Pairing of 4 active spin-½ atoms in shells of an isotropic three-dimensional trap: quasi-spin bounds

Above one frozen level, the model keeps three levels at ε = 0, 1, 2 (in model units), with room for Ω = 3, 6, 10 time-reversed pairs. All 4 spin-½ atoms are paired (seniority 0). With p_j pairs in level j, and S₊ = Σ S_j₊ creating a pair in any state,
H = 2 p₂ + 4 p₃ − G S₊S₋, G = 0.1.
Bound the lowest energy E in this sector.

Bounds are rounded outwards (lower ones down, upper ones up), and the terms that go into them to the safe side. Gaps come from the printed numbers, unless stated otherwise.

The levels are quasi-spins 3/2, 3, 5, with S_j₊S_j₋ = p_j(Ω_j − p_j + 1). The Fermi sea p = (2, 0, 0) gives E ≤ 0 − 0.1·(2·2) = −0.4. The total quasi-spin is ≤ 19/2, so its Casimir gives S₊S₋ ≤ 2·18 = 36 and E ≥ 0 − 0.1·36 = −3.6. The state φ that attains 36 fills each level to 2/19, and has energy (2/19)·52 − 3.6 ≤ 1.874.

Schur complement. The state φ draws 2 of 19 places without replacement, so its energy variance is (2·17/18)·[184/19 − (52/19)²] ≤ 4.1441. Orthogonal to φ the quasi-spin is ≤ 17/2, so S₊S₋ ≤ 1·17 and H ≥ 0 − 0.1·17 = −1.7. With φ's energy rounded down, the lower root of (1.8736 − E)(−1.7 − E) = 4.1441 gives E ≥ −2.622.

Cooper pairs as bosons. Since p_j ≥ S_j₊S_j₋/Ω_j, Cauchy–Schwarz shows that each pair has at least the energy z, for any z < 0 with G Σ Ω_j/(2ε_j − z) ≤ 1. At z = −0.5505 that sum is 0.1·(3/0.5505 + 6/2.5505 + 10/4.5505) < 1, so E ≥ 2·(−0.5505) ≥ −1.101.

Barta. No off-diagonal element of H is positive, so E is at least the least local energy Hψ/ψ of any ψ > 0. With the amplitude Π x_j^p_j on each placement of the 2 pairs, Hψ/ψ = Σ 2ε_j p_j − G[2 + (Σ p_j/x_j)(Σ (Ω_j − p_j) x_j)]. For x = 1, 0.216, 0.121, the five lowest of the 6 fillings p and the highest are
(2, 0, 0): 0 − 0.1·(2 + 2·3.506) ≥ −0.902
(0, 0, 2): 8 − 0.1·(2 + 16.529·5.264) ≥ −0.901
(0, 2, 0): 4 − 0.1·(2 + 9.2593·5.074) ≥ −0.899
(0, 1, 1): 6 − 0.1·(2 + 12.8941·5.169) ≥ −0.865
(1, 1, 0): 2 − 0.1·(2 + 5.6297·4.29) ≥ −0.616
(1, 0, 1): 4 − 0.1·(2 + 9.2645·4.385) ≥ −0.263
So E ≥ −0.902.

Cauchy–Schwarz. With weights w = 0.49, 0.272, 0.238 of sum 1, S₊S₋ ≤ Σ S_j₊S_j₋/w_j, so H ≥ Σ f_j(p_j) with convex f_j:
f₁ = −(0.1/0.49) p(4 − p), increments −0.612, −0.204, 0.204
f₂ = 2 p − (0.1/0.272) p(7 − p), increments −0.206, 0.529, 1.265, 2.000, 2.735, 3.471
f₃ = 4 p − (0.1/0.238) p(11 − p), increments −0.202, 0.639, 1.479, 2.319, …, 7.361
The 2 smallest increments end at −0.206 (next: −0.204) and give p = (1, 1, 0), so E ≥ −0.6123 − 0.2059 + 0 ≥ −0.8182.

The projected BCS state (S₁₊ + 0.18 S₂₊ + 0.096 S₃₊)²|0⟩/2! has a squared norm of about 3.90, the t² coefficient of (1 + t)³ (1 + 0.0324 t)⁶ (1 + 0.009216 t)¹⁰. It has ⟨p⟩ ≈ 1.76, 0.162, 0.0775 and, from unrounded values, Σ 2ε_j⟨p_j⟩ ≤ 0.63467 and ⟨S₊S₋⟩ ≥ 14.32044, so E ≤ 0.63467 − 0.1·14.32044 ≤ −0.7973. Barta's least and greatest local energies Hψ/ψ for a converged ψ > 0 (6 components, 8 ms) give −0.7998 ≤ E ≤ −0.7997, with ⟨p⟩ ≈ 1.76, 0.163, 0.0786. That upper bound is a gain of 0.3997 on the sea, of which this projected state misses 0.60%.

The column G = 0.1 gives the gap from each lower bound above to −0.7997, as a share of that gain. The other two use their own gains, and retuned, unrounded bounds.
method | G = 0.025 | G = 0.1 | G = 0.4 | time
Casimir | 4986% | 701% | 61% | <1 ms
Schur | 6570% | 456% | 7.9% | <1 ms
bosons | 364% | 75% | 11% | 30 ms
Barta | 46% | 26% | 0.60% | 10 ms
Cauchy–Schwarz | 0.052% | 4.6% | 11% | 30 ms